A band-filling lower bound for the Kondo lattice model on the square lattice at n = 1

Spin-½ electrons move on an infinite two-dimensional lattice. Each site i also has a localized spin ½, labelled i′. The bond vectors, in the lattice basis, are (1,0), (0,1). Each site has four bonds.

  H = −Σ_bonds t T_ij + Σ_sites J_K S_i·S_i′,

with T_ij = Σ_σ (c†_iσ c_jσ + h.c.), n_i = n_i↑ + n_i↓ and S_i the spin at i. Here t = 1 and J_K = 2. There is n = 1 electron per site, and e is the ground-state energy per site. How well does Pauli's principle for composite fermions bound e?

Bounds are rounded outwards (lower ones down, upper ones up). Gaps and percentages come from the printed numbers.

All sites are equivalent, so a ground state averaged over lattice symmetries and spin rotations has ⟨n_iσ⟩ = 1/2. Let F_i = (S_i′·σ)c_i, with σ the Pauli matrices, and y = S_i·S_i′. Summed over spin, c†F = 2y and F†F = (3/4)n_i − 2y. The mean anticommutators are 1 for c and 3/4 − 2⟨y⟩ for F, with no cross term, and ⟨y⟩ ≥ −3/4 makes the latter at most 9/4. For any μ and λ, H − (μ − 3λ/4)N is a quadratic form in (c, F), and each level ε of the hopping matrix gives it the block [[ε − μ, 0.5 + λ/2], [0.5 + λ/2, λ]]. Since 0 ≤ A†A ≤ {A, A†} for any sum A of these operators, the matching block of occupations lies between 0 and diag(1, 9/4). Its least energy f is the sum of the negative eigenvalues of that diagonal matrix times the form's block. They solve E² − τE + D = 0, with τ the product's trace and D its determinant. With both spins,
  e ≥ μ − 0.75λ + 2 avg f(ε),
where avg is the mean over the levels.

The band is ε = −2 cos k₁ − 2 cos k₂. Let w sum the products of t over the walks of j steps from the origin to each site. By j:
    1: 1 on (−1,0), (0,−1), (0,1), (1,0). Σw² = 4.
    2: 4 on (0,0); 2 on (−1,−1), (−1,1), (1,−1), (1,1); 1 on (−2,0), (0,−2), (0,2), (2,0). Σw² = 36.
    3: 9 on (−1,0), (0,−1), (0,1), (1,0); 3 on (−2,−1), (−2,1), (−1,−2), (−1,2), (1,−2), (1,2), (2,−1), (2,1); 1 on (−3,0), (0,−3), (0,3), (3,0). Σw² = 400.
    4: 36 on (0,0); 24 on 4 sites; 16 on 4 sites; 6 on 4 sites; 4 on 8 sites; 1 on 4 sites. Σw² = 4900.
    5: 100 on 4 sites; 50 on 8 sites; 25 on 4 sites; 10 on 8 sites; 5 on 8 sites; 1 on 4 sites. Σw² = 63504.
    6: 400 on (0,0); 300 on 4 sites; 225 on 4 sites; 120 on 4 sites; 90 on 8 sites; 36 on 4 sites; 20 on 4 sites; 15 on 8 sites; 6 on 8 sites; 1 on 4 sites. Σw² = 853776.
The moment M_j = avg ε^j is (−1)^j w at the start, and M_2j = Σw². So M_2 = 4, M_4 = 36, M_6 = 400 and M_8 = 4900, and odd ones vanish.

A site's |t| add up to 4, so x = ε/4 lies in [−1, 1], and any polynomial p(x) ≤ f there gives a bound. It suffices that p ≤ 0, p ≤ τ and p² − τp + D ≥ 0, which exact root isolation confirms. The mean of x^j is M_j/4^j, shown rounded where it is long.
  μ = −0.3, λ = 0.1: τ = ε + 0.525, D = 0.225ε − 0.613125, p = −1.541x² + 1.942x − 0.65, and −0.375 + 2(−0.65 − 1.541 × 0.25) gives e ≥ −2.4455.
  μ = −0.3, λ = 0.1: τ = ε + 0.525, D = 0.225ε − 0.613125, p = 0.618x⁴ − 1.961x² + 1.933x − 0.591, and −0.375 + 2(−0.591 − 1.961 × 0.25 + 0.618 × 0.14063) gives e ≥ −2.3637.
  μ = −0.2, λ = 0.1: τ = ε + 0.425, D = 0.225ε − 0.635625, p = −0.716x⁶ − 0.021x⁵ + 1.543x⁴ − 0.033x³ − 2.229x² + 2.028x − 0.62, and −0.275 + 2(−0.62 − 2.229 × 0.25 + 1.543 × 0.14063 − 0.716 × 25/256) gives e ≥ −2.3354.
For the last, with each entry rounded from its exact value:
ε | τ | D | roots | f | p
−4 | −3.575 | −1.536 | −3.963, 0.388 | −3.963 | −3.996
−3 | −2.575 | −1.311 | −3.010, 0.435 | −3.010 | −3.015
−2 | −1.575 | −1.086 | −2.094, 0.519 | −2.094 | −2.101
−1 | −0.575 | −0.861 | −1.259, 0.684 | −1.259 | −1.260
0 | 0.425 | −0.636 | −0.613, 1.038 | −0.613 | −0.620
1 | 1.425 | −0.411 | −0.246, 1.671 | −0.246 | −0.247
2 | 2.425 | −0.186 | −0.074, 2.499 | −0.074 | −0.083
3 | 3.425 | 0.039 | 0.012, 3.413 | 0 | −0.011
4 | 4.425 | 0.264 | 0.061, 4.364 | 0 | −0.048

Upper bounds come from trial states. Uncorrelated sites, filled at random so as to minimize just the on-site terms, have energy −1.5. A Fermi sea among frozen local spins (hardly any net spin) gives e ≤ −1.7600. Separate strips holding 4/5 of the bonds, in matrix-product states of bond dimension 120, give e ≤ −2.0027. A gap is the distance from a lower bound to −2.0027, relative to the energy −1.5 + 2.0027 = 0.5027 gained over the uncorrelated sites.

Higher degrees use longer walks:
highest degree allowed | μ | λ | lower bound | gap | seconds
2 | −0.3 | 0.1 | −2.4455 | 88% | 0.2
4 | −0.3 | 0.1 | −2.3637 | 72% | 0.2
6 | −0.2 | 0.1 | −2.3354 | 66% | 0.2
8 | −0.19 | 0.09 | −2.3259 | 64% | 0.2
12 | −0.19 | 0.1 | −2.3235 | 64% | 0.4
16 | −0.19 | 0.1 | −2.3230 | 64% | 0.4
24 | −0.19 | 0.1 | −2.3227 | 64% | 0.8

Bounding the two parts of H separately gives −1.6374 for the free band (at degree 24) and −1.5 for the on-site term, or −3.1374 together, a gap of 226%. The table's last row closes 72% of that. With λ = 0, which leaves out the identity for F†F, degree 24 gives −2.3573 in place of −2.3227.

Anderson's bound instead spreads one cell of H over equivalent terms of an operator h on the sites 00 01 02 11, numbered from 1, and takes its lowest level over all particle numbers. Sites are named by position, so 10 is the site at (1,0). The best weights round to
  h = −2(T_12 + T_23 + T_24)/3 + 2 S_2·S_2′.
With 0, 1, 2, … electrons the lowest levels are about 0.00, −2.13, −2.562, −2.562, −2.562, −2.562, −2.562, −2.13, 0.00. The proved minimum gives e ≥ −2.5620.
Below, n varies, and new upper bounds are from mean-field states.
n | separate parts | degree 24 | cluster | upper bound
1/4 | −1.1955 | −1.0047 | −1.2361 | −0.8436
1/2 | −2.0707 | −1.6593 | −2.0959 | −1.3608
3/4 | −2.6949 | −2.0915 | −2.4582 | −1.6189
1 | −3.1374 | −2.3227 | −2.5620 | −2.0027
The cluster never beats the degree-24 bound here.

Result: −2.3227 ≤ e ≤ −2.0027, a gap of 64%. The lower bound comes from band filling at degree 24, by a separate certificate that is not shown. The best mean-field energy found, −1.7600, is too high by 0.2427 to 0.5627.